Two spin-½ fermions in a tilted lattice of four wells, in one dimension

Two spin-½ fermions (ħ = m = 1) move in the continuum between hard walls at x = ±4, in the potential v(x) = cos(πx) + 0.05x. They have the softened dipolar repulsion w(r) = 0.5/(r² + 0.5625)^(3/2). E is the lowest singlet, and E′ the lowest triplet.

Bounds, including those on one-particle levels and Onsager's cost, are rounded outwards (lower ones down, upper ones up). Gaps come from the printed numbers.

The lowest one-particle levels are:
orbital | free wavenumber | energy to first order in v | certified at least
1 | (1/8)π | 0.077 + 0 | −0.053
2 | (1/4)π | 0.308 + 0 | 0.180
3 | (3/8)π | 0.694 + 0 | 0.469
4 | (1/2)π | 1.234 − 0.500 | 0.749
Dropping w gives E ≥ −2 × 0.053 = −0.106.

Onsager: w is positive definite, so the two particles with countercharges 0.5 and 0.3 at −2 and 1 have energy ≥ 0, self-terms included. In place of their repulsion, v gains 0.5w(|x + 2|) + 0.3w(|x − 1|), at a cost of ½(2 + 0.5² + 0.3²)w(0) + 0.15w(3) ≤ 1.390. The new levels give E ≥ 2 × 0.166 − 1.390 = −1.058, worse than dropping w.

A preliminary trial state gives E ≤ 0.11. Bazley's inequality w ≥ P[P(w + c)⁻¹P]⁻¹P − c holds for any projection P and shift c > 0. If P keeps the orbital products with energy under the cutoff 0.11 + c, all others stay at or above 0.11, and a finite matrix gives the bound. For the orbitals (1,1) alone, ⟨w⟩ ≈ 0.341 would become 1/2.779 − 0.2 ≈ 0.160 at c = 0.2. The cutoff 0.31 keeps (1,1) and (1,2), where 1/(w + 0.2) ≈ [[2.779, −0.320], [−0.320, 2.786]]. From unrounded entries and orbital energies, H becomes [[0.059, 0.042], [0.042, 0.292]], which gives 0.051. The best trial state's main configurations in the first eight orbitals have these uncertified weights.
orbitals | energy | in that matrix's lowest state | in the best trial state
(1,1) | −2 × 0.053 = −0.106 | 0.9705 | 0.7973
(2,2) | 2 × 0.180 = 0.360 | left out | 0.0842
(1,3) | −0.053 + 0.469 = 0.416 | left out | 0.0559
(1,2) | −0.053 + 0.180 = 0.127 | 0.0295 | 0.0499
(3,3) | 2 × 0.469 = 0.938 | left out | 0.0064
(2,4) | 0.180 + 0.749 = 0.929 | left out | 0.0025
(3,4) | 0.469 + 0.749 = 1.218 | left out | 0.0010
all others | – | under 0.0005 | 0.0028

Rayleigh–Ritz gives upper bounds, and gaps are relative to w's effect, 0.208.
c | cutoff | states | lower | upper | gap | time
0.2 | 0.31 | 2 | 0.05 | 0.22 | 82% | 30 ms
0.7 | 0.81 | 6 | 0.091 | 0.116 | 12% | 30 ms
3 | 3.11 | 16 | 0.1007 | 0.1034 | 1.3% | 30 ms
10 | 10.11 | 52 | 0.101743 | 0.101834 | 0.044% | 40 ms
30 | 30.11 | 150 | 0.1017729 | 0.1017754 | 0.0012% | 60 ms
So 0.1017729 ≤ E ≤ 0.1017754. The trial state has ⟨w⟩ ≈ 0.112 and largest natural occupations 1.772, 0.201, 0.026, 0.001.

The same method encloses the other state.
state | bound without w | main orbitals and weight | lower | upper | minus E
lowest triplet | 0.127 | (1,2), 99% | 0.1682663 | 0.1682674 | [0.0664909, 0.0664945]

Other repulsions give:
w | E | E′ − E
0.05/(r² + 0.5625)^(3/2) | [−0.07322, −0.07320] | [0.20573, 0.20576]
0.125/(r² + 0.5625)^(3/2) | [−0.03028, −0.03027] | [0.16926, 0.16928]
0.25/(r² + 0.5625)^(3/2) | [0.02699, 0.02700] | [0.12228, 0.12230]
0.75/(r² + 0.5625)^(3/2) | [0.14638, 0.14639] | [0.03904, 0.03906]